Exactly solvable pieces for the mixed-spin (3/2, 1/2) Heisenberg model on the bond-decorated body-centred cubic lattice

Spins 3/2 (A sites) and 1/2 (B sites) sit on the infinite body-centred cubic lattice with an extra site on every bond. Its 3D cell has five sites (A, B1 to B4), and B1(0,0,−1) is B1 shifted by (0,0,−1) cells. Each cell's eight bonds are equivalent, with J = 1: A–B1, A–B1(0,0,−1), A–B2, A–B2(1,0,0), A–B3, A–B3(−1,−1,−1), A–B4, A–B4(0,1,0).
H = Σ J Sᵢ·Sⱼ counts each bond once, with ħ = 1. Bound the ground-state energy per site, e.

Decimal bounds are rounded outwards (lower ones down, upper ones up). Gaps and percentages come from the printed numbers.

Let c be the mean of ⟨S·S⟩ over the bonds. There are 8/5 bonds per site, so e = (8/5)c. An operator inequality on a small piece, averaged over its symmetry copies, constrains c in any state. Minimizing e under such constraints gives a lower bound. A piece's sites are numbered as listed, and a sum of spins shares its letter with its quantum number.

Single bonds allow −5/4 ≤ c ≤ 3/4 for spins 1/2 and 3/2, so e ≥ −2, with the optimum c = −5/4.

Stars.
(a) On the eight-arm star {A, B1, B2, B3, B4, B1(0,0,−1), B2(1,0,0), B4(0,1,0), B3(−1,−1,−1)}, K = S₂+…+S₉ and T = S₁+K give S₁·K = (1/2)T(T+1) − (1/2)K(K+1) − 15/8, with minimum −15/2 at (K, T) = (4, 5/2) (next −6 at (3, 3/2), then −9/2 at (2, 1/2)). Its eight bonds give 8c ≥ −15/2, which the last optimum's −10 violates.
By (a), e = (1/5)(8c) ≥ −3/2, now at c = −15/16.

Trial states give upper bounds.
Put B1, B2, B3 and B4 down and A up in every cell. Then 8 of 8 bonds are antiparallel, so c = −3/4 and e ≤ −6/5 = −1.2.
On each antiparallel bond, with i up and j down, now apply exp(−2iθ SˣᵢSʸⱼ), and write s = sin θ, u = cos θ. These gates commute, and a partner of spin S shortens a site's mean spin by u^(2S). Summing 2S over a site's partners gives m = 8 (A) and 6 (B1, B2, B3, B4). With g = uᵐ⁻¹, a gated bond's ⟨S·S⟩ is multiplied by gᵢgⱼ + s(gᵢ + gⱼ):
  c = −(3/4)u¹² − (3/4)su⁵ − (3/4)su⁷
At s = 0.15, c ≈ −0.86444 and e ≤ −1.3831.

Each row keeps the pieces above it, except in the last column. Gaps run from the exact fractions above to the −1.3831 of the gated state, relative to its magnitude.
pieces added | inequalities kept for these pieces (the strongest for each left side) | e ≥ | gap | e ≥ from these and single bonds
single bonds | 2 | −2.0000 | 45% | −2.0000
stars | 1 | −1.5000 | 8.5% | −1.5000

So −1.5000 ≤ e ≤ −1.3831.